Replacing the long-range repulsion in a 12-dot piece of the triangular lattice by a short-range lower bound

The dots, with one orbital each, lie on a triangular grid:

           1
 2   3   4   5       6   7
   8   9      10  11  12

The 17 nearest-neighbour bonds are 2–3–4–5, 6–7, 8–9, 10–11–12, 1–4, 1–5, 2–8, 3–8, 3–9, 4–9, 5–10, 6–11, 6–12 and 7–12. The Hamiltonian is H = −t Σ hᵢⱼ + U Σ nᵢ↑nᵢ↓ + Σ Vᵢⱼnᵢnⱼ, where hᵢⱼ = Σσ (c†ᵢσ cⱼσ + h.c.) hops along a bond. Here t = 1 and U = 8, so energies are in units of t. The last sum has each pair of dots once. At r spacings apart, Vᵢⱼ is 3/r rounded to 0.01.

E₀ is the lowest energy of this finite extended Hubbard model with three electrons. How much of the repulsion can a short-range model keep, while staying below it as an operator?

Bounds are rounded outwards (lower ones down, upper ones up), and the uniform repulsion W is rounded down. Errors come from the printed numbers.

Up to one-body terms the repulsion is ½Σᵢⱼ Vᵢⱼnᵢnⱼ, with Vᵢᵢ = U. Some of its rows are:
dot 1: 8.00, 1.13, 1.73, 3.00, 3.00, 1.13, 0.83, 1.13, 1.50, 1.50, 1.13, 0.87
dot 2: 1.13, 8.00, 3.00, 1.50, 1.00, 0.60, 0.50, 3.00, 1.73, 0.83, 0.65, 0.54
dot 3: 1.73, 3.00, 8.00, 3.00, 1.50, 0.75, 0.60, 3.00, 3.00, 1.13, 0.83, 0.65
dot 4: 3.00, 1.50, 3.00, 8.00, 3.00, 1.00, 0.75, 1.73, 3.00, 1.73, 1.13, 0.83
dot 5: 3.00, 1.00, 1.50, 3.00, 8.00, 1.50, 1.00, 1.13, 1.73, 3.00, 1.73, 1.13
dot 6: 1.13, 0.60, 0.75, 1.00, 1.50, 8.00, 3.00, 0.65, 0.83, 1.73, 3.00, 3.00

Put xᵢ = nᵢ − ρᵢ, with ρ = (0.23, 0.25, 0.32, 0.32, 0.26, 0.28, 0.23, 0.33, 0.23, 0.06, 0.16, 0.33) rounded from the density of H's numerical ground state, so that Σxᵢ = 0; all eigenvalues below are on such neutral vectors. If V − W is positive semidefinite on them, dropping ½x·(V − W)x can only lower the energy. This is Onsager's argument, and it leaves the repulsion W and a one-body potential. The simpler model's ground state, tried in the full H, also gives an upper bound. A uniform on-site W can be as large as V's least eigenvalue, 3.940, whose charge pattern is (0.03, 0.003, −0.21, 0.41, −0.43, 0.23, −0.20, 0.18, −0.22, 0.43, −0.44, 0.22). With W = 3.93, the dropped term's mean in H's numerical ground state is spread over V's eigenvectors as follows.

eigenvalue v | ⟨x²⟩ along it | ½(v − 3.93)⟨x²⟩
3.940 | 0.2203 | 0.001
4.101 | 0.2638 | 0.023
4.322 | 0.2702 | 0.053
4.560 | 0.2309 | 0.073
4.980 | 0.2935 | 0.154
5.155 | 0.2738 | 0.168
5.538 | 0.2171 | 0.175
6.400 | 0.2176 | 0.269
7.358 | 0.1363 | 0.234
9.863 | 0.0897 | 0.266
14.363 | 0.0198 | 0.103

A small semidefinite program then chooses, for each of three ranges, a W that is positive semidefinite on neutral vectors and makes that mean nearly least, and V − W ⪰ 0 is checked exactly after rounding. The longest-ranged W is not shown. The table has each entry where some W isn't 0.

dot or pair | V | W on-site | W up to one bond
1 | 8.00 | 5.13 | 6.13
2 | 8.00 | 4.63 | 6.69
3 | 8.00 | 4.23 | 5.66
4 | 8.00 | 3.72 | 5.79
5 | 8.00 | 4.07 | 5.91
6 | 8.00 | 4.87 | 5.80
7 | 8.00 | 4.03 | 6.66
8 | 8.00 | 4.29 | 6.32
9 | 8.00 | 3.95 | 5.47
10 | 8.00 | 3.39 | 5.34
11 | 8.00 | 3.04 | 5.42
12 | 8.00 | 4.96 | 6.46
1–4 | 3.00 | 0 | 1.29
1–5 | 3.00 | 0 | 1.42
2–3 | 3.00 | 0 | 1.31
2–8 | 3.00 | 0 | 1.59
3–4 | 3.00 | 0 | 0.96
3–8 | 3.00 | 0 | 1.18
3–9 | 3.00 | 0 | 0.80
4–5 | 3.00 | 0 | 1.17
4–9 | 3.00 | 0 | 0.78
5–10 | 3.00 | 0 | 1.04
6–7 | 3.00 | 0 | 1.34
6–11 | 3.00 | 0 | 0.67
6–12 | 3.00 | 0 | 1.20
7–12 | 3.00 | 0 | 1.67
8–9 | 3.00 | 0 | 1.02
10–11 | 3.00 | 0 | 1.12
11–12 | 3.00 | 0 | 1.10

Each interacting model's energy is certified by Cholesky factorization in every spin sector, in about 0.06 s. The best determinant found gives −4.365, which is 0.197 above the last row's upper bound. Errors are measured from that bound, as shares of this correlation energy.

W | largest eigenvalue of V − W | dropped term's mean in H's state | Σ⟨nᵢ↑nᵢ↓⟩ in the simpler model | E₀ ≥ | E₀ ≤ | lower bound's error
none (Hartree) | 14.36 | 5.905 | 0.22 | −11.557 | −2.401 | 3551%
uniform on-site | 10.43 | 1.519 | 0.09 | −6.453 | −3.496 | 960%
on-site | 10.14 | 1.137 | 0.08 | −6.202 | −3.505 | 832%
up to one bond | 5.22 | 0.276 | 0.03 | −4.855 | −4.537 | 149%
up to two bonds | 4.13 | 0.126 | 0.03 | −4.695 | −4.551 | 68%
all of V | 0.00 | 0.000 | 0.03 | −4.563 | −4.562 | –

A lower bound loses the dropped mean plus whatever the simpler model gains by relaxing: in the row “on-site”, 1.137 + 0.503 = 1.640. Cutting V off in the fluctuations x, while keeping the one-body potential, isn't safe. Taking U alone or U and the bonds' Vᵢⱼ as W leaves least eigenvalues of −4.06 and −4.24 in V − W, and gives energies of about −1.634 and −4.310, both above E₀.